A sum of squares for eight Majorana fermions with five couplings

The γᵢ are Hermitian, with γᵢγⱼ + γⱼγᵢ = 2δᵢⱼ, and act on 16 states, of both fermion parities. A string is a Hermitian product such as iγ₁γ₂, and squares to 1. Enclose the lowest eigenvalue E₀ of
  (a) H = iγ₁γ₄ + 4γ₁γ₃γ₄γ₈ − 4γ₂γ₃γ₄γ₈ − 2γ₂γ₃γ₅γ₇ − γ₃γ₆γ₇γ₈
  (b) H = −3iγ₁γ₄ − 3γ₁γ₃γ₄γ₈ + γ₂γ₃γ₄γ₈ + γ₂γ₃γ₅γ₇ + γ₃γ₆γ₇γ₈

Bounds are rounded outwards (lower ones down, upper ones up). Unless stated otherwise, percentages come from the rounded numbers as printed.

(a) Giving each term its own lowest eigenvalue, E₀ ≥ −12. The aim is to write the energy as a constant plus squares A†A, whose means cannot be negative. Take
  A₁ = 5γ₁γ₃γ₄γ₈ − 4γ₁γ₂ + 2iγ₃γ₈ − 2γ₄γ₅γ₇γ₈
    A₁†A₁ = 49 − 40γ₂γ₃γ₄γ₈ + 20iγ₁γ₄ + 20γ₁γ₃γ₅γ₇
  A₂ = γ₁γ₃γ₄γ₈ + 2γ₂γ₃γ₅γ₇ + γ₄γ₅γ₇γ₈ + 2γ₁γ₂γ₄γ₅γ₇γ₈
    A₂†A₂ = 10 − 2γ₁γ₃γ₅γ₇ − 4γ₂γ₃γ₅γ₇ − 4γ₂γ₃γ₄γ₈ + 8γ₁γ₃γ₄γ₈
Let W = A₁†A₁ + 10A₂†A₂, and compare it with the energy term by term:
operator | coefficient in W | in 20H
iγ₁γ₄ | 20 | 20
γ₁γ₃γ₄γ₈ | 10·8 = 80 | 80
γ₂γ₃γ₄γ₈ | −40 + 10·(−4) = −80 | −80
γ₂γ₃γ₅γ₇ | 10·(−4) = −40 | −40
γ₃γ₆γ₇γ₈ | 0 | −20
γ₁γ₃γ₅γ₇ | 20 + 10·(−2) = 0 | 0
1 | 49 + 10·10 = 149 | 0
So 20H = W − 149 − 20γ₃γ₆γ₇γ₈. As ⟨W⟩ ≥ 0 and no string's mean exceeds 1 in size, E₀ ≥ (−149 − 20)/20 = −8.45.

For an upper bound, start from the uniform mixture with γ₂γ₃γ₅γ₇ = γ₂γ₃γ₄γ₈ = γ₃γ₆γ₇γ₈ = 1. With c = cos θ and s = sin θ, U = exp(iθG/2) has U†PU = cP + i·sPG if P anticommutes with G. Apply U for
  G = iγ₁γ₂, c₁ = 4/5, s₁ = 3/5
Only products of the fixed strings have nonzero means in the starting state, so ⟨iγ₁γ₄⟩ = 0, ⟨γ₁γ₃γ₄γ₈⟩ = −s₁ = −3/5, ⟨γ₂γ₃γ₄γ₈⟩ = ⟨γ₂γ₃γ₅γ₇⟩ = c₁ = 4/5, ⟨γ₃γ₆γ₇γ₈⟩ = 1. This gives ⟨H⟩ = 4·(−3/5) − 4·(4/5) − 2·(4/5) − 1 = −41/5 = −8.2.

Hence −8.45 ≤ E₀ ≤ −8.2, a gap of 3.0% of the trial energy's depth below the spectrum's mean (at 0). Numerically (uncertified) E₀ ≈ −8.4384, so the upper bound has 95% of the slack. Of the unrounded lower bound's slack in the ground state, in shares rounded to add up, the squares in turn hold 69%, 31%, and the leftover terms 0%.

(b) Term by term, E₀ ≥ −9. Take
  A₁ = 3γ₁γ₃γ₄γ₈ + 9γ₂γ₃γ₅γ₇ − 2γ₄γ₅γ₇γ₈ − 10γ₁γ₂γ₄γ₅γ₇γ₈
    A₁†A₁ = 194 + 12γ₁γ₃γ₅γ₇ + 60γ₂γ₃γ₅γ₇ + 36γ₂γ₃γ₄γ₈ − 180γ₁γ₃γ₄γ₈
  A₂ = 12γ₁γ₃γ₄γ₈ + 2γ₁γ₂ − 12iγ₃γ₈ + γ₄γ₅γ₇γ₈
    A₂†A₂ = 293 + 48γ₂γ₃γ₄γ₈ − 288iγ₁γ₄ − 24γ₁γ₃γ₅γ₇
Let W = 2A₁†A₁ + A₂†A₂:
operator | in W | in 120H
iγ₁γ₄ | −288 | −360
γ₁γ₃γ₄γ₈ | 2·(−180) = −360 | −360
γ₂γ₃γ₄γ₈ | 2·36 + 48 = 120 | 120
γ₂γ₃γ₅γ₇ | 2·60 = 120 | 120
γ₃γ₆γ₇γ₈ | 0 | 120
γ₁γ₃γ₅γ₇ | 2·12 − 24 = 0 | 0
1 | 2·194 + 293 = 681 | 0
So 120H = W − 681 − 72iγ₁γ₄ + 120γ₃γ₆γ₇γ₈. Thus E₀ ≥ (−681 − 72 − 120)/120 = −7.275.

For an upper bound, start from the uniform mixture with iγ₁γ₄ = iγ₆γ₇ = iγ₃γ₈ = 1. Apply U in turn for
  G = iγ₁γ₂γ₄γ₅γ₇γ₈, c₁ = 24/25, s₁ = 7/25
  G = γ₁γ₂γ₃γ₈, c₂ = 40/41, s₂ = 9/41
Then ⟨iγ₁γ₄⟩ = c₂ = 40/41, ⟨γ₁γ₃γ₄γ₈⟩ = c₁c₂ = 192/205, ⟨γ₂γ₃γ₄γ₈⟩ = −s₂ = −9/41, ⟨γ₂γ₃γ₅γ₇⟩ = −s₁ = −7/25, ⟨γ₃γ₆γ₇γ₈⟩ = −1. This gives ⟨H⟩ = −3·(40/41) − 3·(192/205) − 9/41 − 7/25 − 1 = −7417/1025 ≤ −7.2360.

Hence −7.275 ≤ E₀ ≤ −7.2360, a gap of 0.54% of the trial energy's depth below the spectrum's mean (at 0). Numerically E₀ ≈ −7.2513, so the lower bound has 61% of the slack. The squares hold 49%, 8%, and the leftover terms 43%.